The vertical singlet–triplet gap of Ga₂, by partitioning

Ga₂ has a bond of 2.74 Å along z. Ĥ is the Coulomb Hamiltonian of 6 electrons (56 more are frozen) in 8 orbitals: 7σg² 7σu² 8σg¹ 4πu¹ of Hartree–Fock (ROHF) in cc-pVTZ, and the 4 virtual combinations closest to the STO-3G space. Its rounded integrals define a finite-basis problem, not the continuum one. Energies are in mEh, with totals counted from E(ROHF) = −3846.545 Eh. The spin-averaged Fock levels are 7σg −498, 7σu −369, 8σg −100, 4πu −88/82, 4πg 151/160 and 8σu 301. Percentages are uncertified weights of vectors in excitations i → a of the ROHF determinant (only the largest are listed). The active orbitals are then relaxed to minimize the mean energy of the two states below (CASSCF), and keep their names.

Bound G = E(triplet) − E(singlet) between the lowest states of each spin in these orbitals (labels in D₂h), from growing sets of perturbatively selected configurations. Bounds are rounded outwards. Widths are taken from the printed bounds; other table entries, intermediate steps and diagnostics use unrounded values.

As an exception, the bounds on G come from the printed bounds on the two energies. The Ritz bound U is rounded up.

Each set starts from the heaviest configuration in its spin's lowest state, as found by an untimed diagonalization. The kept configurations give a Ritz bound U, with residual r. Replacing Ĥ's block among the others by anything smaller gives a lower bound, as a small Schur complement. Two choices are a flat floor q, and a scaled diagonal U + κ(D − U), with D each configuration's mean energy. The best q and κ are found from that whole block, and proved by Cholesky factorizations. For small r, the scaled bound is usually about U − e₂/κ, where e₂ = Σr²/(D − U) is the second-order correction.

The singlet (144 ¹B₂u states) starts from ROHF's occupations. Its largest second-order terms are 12.7 (7σg 7σu → 4πu 4πg), 12.2 (7σu → 8σu) and 7.71 (8σg 4πu → 4πg 8σu). With a residual norm of 185.99 and q = 245, the flat bound is 134.17 − √(110.83² + 185.99²) ≈ −82.4.
kept | ms | U | ‖r‖ | q | flat bound | e₂ | κ | scaled bound | state that limits κ
1 | 6 | 23.4 | 186 | 245 | −82.4 | 60.8 | 0.38 | −82.2 | 17% 7σu² → 4πu²
3 | 6 | 12.2 | 170 | 248 | −77.2 | 46.5 | 0.39 | −74.6 | 17% 7σu² → 4πu²
9 | 11 | −1.1 | 157 | 262 | −90.4 | 36.8 | 0.46 | −76.4 | 23% 7σu 8σg → 4πu 4πg
20 | 9 | −26.9 | 84.2 | 281 | −52.0 | 8.16 | 0.54 | −42.9 | 32% 7σu 8σg → 4πu 4πg
37 | 11 | −33.3 | 52.2 | 374 | −41.4 | 2.51 | 0.58 | −38.3 | 18% 7σu 8σg → 4πu 4πg
65 | 12 | −35.2 | 29.8 | 385 | −37.6 | 0.714 | 0.61 | −36.5 | 21% 7σu 8σg → 4πu 4πg
With 37 kept, the scaled bound is 2.3 under the uncertified −36.012, and the flat one 5.4. Plain U − e₂ is no bound: with 3 kept it gives −34.3, above that −36.012.

The triplet (192 ³B₂u states) starts from ROHF's occupations. Its largest second-order terms are 13.9 (7σg 7σu → 4πu 4πg), 8.50 (7σu → 8σu) and 7.23 (7σu² → 4πg²). With a residual norm of 178.28 and q = 152, the flat bound is 76.76 − √(75.24² + 178.28²) ≈ −116.8.
kept | ms | U | ‖r‖ | q | flat bound | e₂ | κ | scaled bound | state that limits κ
1 | 12 | 1.6 | 178 | 152 | −116.8 | 58.0 | 0.40 | −96.5 | 23% 7σg 8σg → 4πu²
4 | 8 | −5.9 | 166 | 163 | −108.1 | 46.0 | 0.41 | −89.0 | 23% 7σg 8σg → 4πu²
13 | 9 | −13.4 | 161 | 165 | −130.9 | 42.7 | 0.44 | −98.5 | 36% 7σu 8σg → 4πu 4πg
23 | 12 | −41.3 | 88.9 | 207 | −73.4 | 10.6 | 0.48 | −63.5 | 41% 7σu 8σg → 4πu 4πg
50 | 15 | −50.5 | 46.9 | 298 | −58.2 | 2.13 | 0.56 | −54.8 | 22% 7σu 8σg → 4πu 4πg
88 | 14 | −51.8 | 32.3 | 308 | −55.4 | 0.878 | 0.61 | −53.5 | 35% 7σu 8σg → 4πu 4πg
With 50 kept, the scaled bound is 2.1 under the uncertified −52.720, and the flat one 5.5. Plain U − e₂ is no bound: with 4 kept it gives −51.9, above that −52.720. Ignoring the signs outside the kept 50, as Gershgorin's discs do, would cut κ from 0.56 to −0.05.

Factorizations show that no other symmetry of either spin in this space falls below its bound. Row by row, with the better lower bound, G lies in [−119.9, 83.8], [−101.2, 68.7], [−97.4, 63.0], [−36.6, 1.6], [−21.5, −12.2] and [−18.3, −15.3]. The last is [−0.498, −0.416] eV, with a width of 18% of the uncertified |G| = 16.71 mEh. In this space the triplet is lower, as row 5 is the first to show.

Varying Ga–Ga, with new orbitals and about 45% kept:
Ga–Ga | singlet | energy | triplet | energy | G
2.40 Å | ¹B₂u, 91% ROHF's occupations | [−22.7, −21.5] | ³B₂u, 91% ROHF's occupations | [−40.1, −38.9] | [−18.6, −16.2]
2.74 Å | ¹B₂u, 90% ROHF's occupations | [−36.5, −35.2] | ³B₂u, 91% ROHF's occupations | [−53.5, −51.8] | [−18.3, −15.3]
3.20 Å | ¹Ag, 86% 4πu → 8σg | [−40.36, −39.65] | ³B₂u, 89% ROHF's occupations | [−46.6, −44.9] | [−6.95, −4.54]
3.70 Å | ¹Ag, 84% 4πu → 8σg | [−33.38, −32.50] | ³B₂u, 86% ROHF's occupations | [−33.4, −32.3] | [−0.90, 1.08]
4.40 Å | ¹Ag, 76% 4πu → 8σg | [−21.74, −21.00] | ³B₂u, 76% ROHF's occupations | [−19.89, −19.14] | [1.11, 2.60]

So G has opposite signs at 3.20 Å and 4.40 Å.